Free energy of the spin-½ Heisenberg model on the quartz net with two types of bond at T = 3

The infinite quartz net has sites A, B and C in each cell (x,y,z). With a bare letter meaning cell 0, the bonds of type 1 are the translates of A–B(−1,0,0), A–C(−1,0,−1) and B–C; those of type 2 are the translates of A–B, A–C(0,−1,−1) and B–C(0,−1,0). Each site has Pauli matrices σ = (X, Y, Z), and H is the sum of σᵢ·σⱼ over bonds of type 1 and −(1/2) σᵢ·σⱼ over bonds of type 2. Bound f = −T ln tr e^(−H/T) per site.

Bounds are rounded outwards (lower ones down, upper ones up). Gaps and their scale Δ come from the printed numbers, and Δ is rounded up.

Cover the lattice with copies of a tile of N sites. The product of their Gibbs states gives Nf ≤ −T ln tr e^(−H_tile/T) + ⟨cut bonds⟩ (Gibbs–Bogoliubov).

The tile 1 = B, 2 = C, 3 = A(1,0,0) has these levels.
total spin 1/2: −4, 0
total spin 3/2: 2
The trace is 2e^(4/3) + 2 + 4e^(−2/3) ≈ 11.641, and the cut bonds average zero, so f ≤ −2.4545.

The tile 1 = B(0,0,−1), 2 = C(0,0,−1), 3 = B, 4 = C, 5 = A(1,0,0), 6 = A(1,0,1), repeated by (1,0,0), (0,1,0) and (0,0,2), has these levels.
total spin 0: the characteristic polynomial has the factor E⁴ + 12E³ + 6E² − 148E − 63, and the levels are −9.974, −4.741, −3, −0.424, 3.140
total spin 1: −8.008, −5.686, −4.057, −3.491, −1.941, 0.172, 1.529, 2.627, 3.855
total spin 2: 1 − 2√3, −1, 1, 3, 1 + 2√3
total spin 3: 5
With them unrounded, the trace is e^(3.32) + 3e^(2.67) + 3e^(1.90) + e^(1.58) + 3e^(1.35) + … ≈ 160.0, so f ≤ −2.5375.

These are the bounds from the tiles found to keep the most squared coupling, with times that leave out that search.
N | bonds kept | f ≤ | time
3 | 2 of 6 | −2.4545 | <0.01 s
6 | 5 of 12 | −2.5375 | <0.01 s
9 | 8 of 18 | −2.5651 | 0.03 s
12 | 11 of 24 | −2.5790 | 1 s

Now order the sites by z, then y, then x, then letter. Give each a shield, a few earlier sites, and let h be its bonds to earlier sites. By strong subadditivity, f is at least the mean over sites of ⟨h⟩ − T[S(site and shield) − S(shield)]. Each term alone is at least −T ln λmax(R), where R is e^(−h/T) traced over the site.
A has the earlier neighbours B(−1,0,0), C(−1,0,−1), C(0,−1,−1), and R has eigenvalues 2.075 (×2), 3.034 (×4), 3.870 (×2). Its shield then grows by C(0,−1,0), C(0,0,−1), C(1,−1,−1).
B has the earlier neighbours A, C(0,−1,0), and R has eigenvalues 2.000, 2.203 (×3). Its shield then grows by C(0,0,−1), C(1,−1,−1), C(1,−1,0), C(1,0,−1).
C has the earlier neighbour B, and R = 2.434. Its shield then grows by C(1,−1,0), C(0,1,−1), C(−1,1,−1), C(1,0,−1), C(−1,0,0).
So −ln(3.870 × 2.203 × 2.434) gives f ≥ −3.04. The Markov entropy decomposition instead minimizes that mean over density matrices that agree wherever their images under H's symmetries overlap, with shields grown to k sites. Its gap to the best tiling's f ≤ −2.5790 is given relative to Δ = 0.675, the most that the best lower bound lets f lie below −T ln 2.
k | unknown averages | f ≥ | gap/Δ | time
1 | 10 | −2.9230 | 51% | 0.2 s
2 | 11 | −2.8927 | 46% | 0.1 s
3 | 22 | −2.8120 | 35% | 0.2 s
4 | 77 | −2.7637 | 27% | 0.3 s
5 | 288 | −2.7565 | 26% | 2 s
6 | 1062 | −2.7536 | 26% | 18 s

These are some uncertified averages in the density matrices that attain those bounds, with a dash where none of them holds the sites.
average | k = 1 | k = 2 | k = 6
⟨XX⟩ on A, B(−1,0,0) | −0.440 | −0.439 | −0.380
⟨XX⟩ on A, B | 0.206 | 0.176 | 0.129
⟨ZZ⟩ on B(−1,0,0), C(−1,0,−1) | 0.333 | 0.325 | 0.108
⟨ZZ⟩ on B(−1,0,0), C(0,−1,−1) | −0.350 | −0.254 | −0.052
⟨ZZ⟩ on C(−1,0,−1), C(0,−1,−1) | −0.350 | −0.129 | −0.047
⟨ZZ⟩ on A, C(0,−1,0) | 0.333 | 0.333 | 0.028
⟨ZZ⟩ on B, C(1,−1,0) | – | 0.180 | 0.010

With translations as the only lattice symmetry, k = 4 gives −2.7760. For comparison, the high-temperature series −T ln 2 − (15/8)T⁻¹ − (7/8)T⁻² + (149/64)T⁻³ is no bound. It is set beside the bounds on f here.
T | k = 4 ≥ | tiles ≤ | series
12 | −8.480 | −8.437 | −8.479
6 | −4.493 | −4.406 | −4.485
3 | −2.764 | −2.579 | −2.715
3/2 | −2.283 | −1.919 | −1.989
3/4 | −2.250 | −1.753 | 0.943